Lowest level of a quantum-well structure with 500 meV barriers

In this cross-section the outer rectangles reach to infinity. The inner columns are 4, 8 and 6 nm wide, and the inner rows, from the top, 4, 6 and 6 nm high.

  1   [2]   3    4    5
  6   [7]  [8]  [9] [10]
 11  [12] [13]  14   15
 16  [17] [18] [19]  20
 21  [22]  23   24   25

Brackets mark the well material, with V = 0 and effective mass m = 0.04. Elsewhere V = 500 meV and m = 0.08. Bound the lowest level E of −∇·c∇ + V in the plane, where c = (38.1/m) meV·nm², and its binding energy below the continuum of the quantum wells. Where is the coarse lower bound's slack?

Bounds, including those on the binding energy, are rounded outwards (lower ones down, upper ones up). Gaps and binding energies come from the printed bounds.

In meV and nm, c = 952.5 in the well and 476.3 outside. Motion along any one column or row costs at least that line's one-dimensional lowest level ε.

line | well widths | ε ≥
column 1, 6, 11, 16, 21 | no well | 500
column 2, 7, 12, 17, 22 | unbounded | 0
column 3, 8, 13, 18, 23 | 16 nm | 23.8
column 4, 9, 14, 19, 24 | 4 nm and 6 nm | 97.8
column 5, 10, 15, 20, 25 | 4 nm | 156
row 1, 2, 3, 4, 5 | 4 nm | 156
row 6, 7, 8, 9, 10 | unbounded | 0
row 11, 12, 13, 14, 15 | 12 nm | 37.3
row 16, 17, 18, 19, 20 | 18 nm | 19.6
row 21, 22, 23, 24, 25 | 4 nm | 156

The outermost lines put the continuum's edge between 156.082 and 156.083. With ε as the potential along the other axis, and the smaller c throughout, the adiabatic bound is E ≥ 37.9 by columns and 36.9 by rows. Hard walls around a 12×16 nm rectangle give E ≤ 952.5×25π²/2304 ≤ 102.1, already a bound state.

Hersch's method gives each shared border its own number p, and adds p∫ψ² over that border to the energy on one side and −p∫ψ² on the other, which changes nothing in total. Each rectangle then separates into intervals with these Robin coefficients at their ends (c∂ψ/∂n + pψ = 0), and E is at least the lowest rectangle's level. The table gives each interval's two coefficients and its ground state, with rounded constants and coordinates measured within the rectangle, and adds up the exact levels, each rounded down.

rectangle | x ends: ground state | y ends: ground state | level ≥
1 | (open, −450): exp(0.945x) | (−92, open): exp(−0.193y) | 500 − 425.2 − 17.8 = 57.0
2 | (450, 142): cos(0.340x − 0.95) | (−230, open): exp(−0.241y) | 110.1 − 55.6 = 54.5
3 | (−142, −20): cosh(0.304(8−x) − 0.14) | (−436, open): exp(−0.915y) | 500 − 44.1 − 399.2 = 56.7
4 | (20, 228): sin(0.221(6−x) + 0.43) | (−472, open): exp(−0.991y) | 500 + 23.2 − 467.8 = 55.4
5 | (−228, open): exp(−0.479x) | (−400, open): exp(−0.840y) | 500 − 109.2 − 336.0 = 54.8
6 | (open, −462): exp(0.970x) | (−44, 92): sin(0.0805(4−y) + 0.39) | 500 − 448.2 + 3.0 = 54.8
7 | (462, −54): sin(0.223x + 0.43) | (−98, 230): sin(0.0909(4−y) + 0.36) | 47.2 + 7.8 = 55.0
8 | (54, 264): sin(0.169(8−x) + 0.55) | (−96, 436): sin(0.170(4−y) + 0.36) | 27.0 + 27.5 = 54.5
9 | (−264, 320): sinh(0.275(6−x) + 1.2) | (202, 472): cos(0.365y − 0.53) | −72.2 + 127.1 = 54.9
10 | (−320, open): exp(−0.336x) | (458, 400): cos(0.413y − 0.86) | −107.6 + 162.8 = 55.2
11 | (open, −464): exp(0.974x) | (22, 44): cos(0.146y − 0.31) | 500 − 452.1 + 10.0 = 57.9
12 | (464, −88): sin(0.186x + 0.37) | (46, 98): cos(0.151y − 0.31) | 33.0 + 21.7 = 54.7
13 | (88, 394): sin(0.196(8−x) + 0.44) | (24, 96): cos(0.136y − 0.18) | 36.6 + 17.7 = 54.3
14 | (−394, 26): cosh(0.827(6−x) + 0.066) | (−224, −202): cosh(0.500(6−y) − 1.3) | 500 − 326.1 − 119.0 = 54.9
15 | (−26, open): exp(−0.0546x) | (−456, −458): cosh(0.966y − 2.7) | 500 − 1.5 − 444.3 = 54.2
16 | (open, −462): exp(0.970x) | (90, −22): sin(0.108y + 0.52) | 500 − 448.2 + 5.5 = 57.3
17 | (462, −70): sin(0.207x + 0.40) | (226, −46): sin(0.120y + 0.47) | 40.6 + 13.7 = 54.3
18 | (70, 178): cos(0.161x − 0.43) | (438, −24): sin(0.177y + 0.37) | 24.6 + 29.8 = 54.4
19 | (−178, 492): sinh(0.160(6−x) + 0.32) | (476, 224): sin(0.289y + 0.52) | −24.5 + 79.2 = 54.7
20 | (−492, open): exp(−1.03x) | (288, 456): sin(0.370(6−y) + 0.37) | 500 − 508.3 + 65.3 = 57.0
21 | (open, −450): exp(0.945x) | (open, −90): exp(0.189y) | 500 − 425.2 − 17.1 = 57.7
22 | (450, 136): cos(0.338x − 0.95) | (open, −226): exp(0.237y) | 108.5 − 53.7 = 54.8
23 | (−136, −46): cosh(0.296(8−x) − 0.34) | (open, −438): exp(0.920y) | 500 − 41.7 − 402.9 = 55.4
24 | (46, 358): sin(0.264(6−x) + 0.34) | (open, −476): exp(0.999y) | 500 + 33.1 − 475.8 = 57.3
25 | (−358, open): exp(−0.752x) | (open, −288): exp(0.605y) | 500 − 269.2 − 174.2 = 56.6

Hence E ≥ 54.2, set by rectangle 15. Subdividing tightens this. Each row below uses the optimal p on its grid for the lower bound, and Rayleigh–Ritz with piecewise biquadratic functions for the upper one. Those end in exponential tails.

parts per inner side | per open side | numbers p | lower | upper | gap/binding | time
1 | 1 | 40 | 54.57 | 60.11 | 5.5% | 9 ms
2 | 2 | 180 | 55.23 | 56.22 | 0.99% | 30 ms
4 | 4 | 760 | 55.65 | 55.90 | 0.25% | 0.1 s
8 | 8 | 3120 | 55.788 | 55.848 | 0.060% | 0.6 s
16 | 17 | 13284 | 55.828 | 55.844 | 0.016% | 4.5 s

It binds by 100.238 to 100.255 meV (the table divides by the first), where the adiabatic bound allows 118.2 and the certificate 101.9.

With undivided rectangles, the best p makes all 25 levels equal, and their Lagrange multipliers act as probabilities. On the best trial state the 25 inequalities have a total slack of 55.844 − 54.57 ≈ 1.3. The shares, uncertified, are:

rectangle | multiplier | trial probability | slack
13 | 36.5% | 36.9% | 4.7%
18 | 23.7% | 23.8% | 10.7%
12 | 11.3% | 11.7% | 0.4%
8 | 9.8% | 9.9% | 2.5%
17 | 7.0% | 7.2% | 3.2%
7 | 3.5% | 3.5% | 2.1%
19 | 3.2% | 2.5% | 9.3%
14 | 0.7% | 0.8% | 27.7%
9 | 0.7% | 0.6% | 4.1%
22 | 0.9% | 0.6% | 5.8%
2 | 0.8% | 0.6% | 5.2%
23 | 0.5% | 0.5% | 11.7%
3 | 0.4% | 0.4% | 10.6%
24 | 0.1% | 0.1% | 0.8%
4 | <0.1% | <0.1% | 0.6%
the other ten together | 0.9% | 0.9% | 0.6%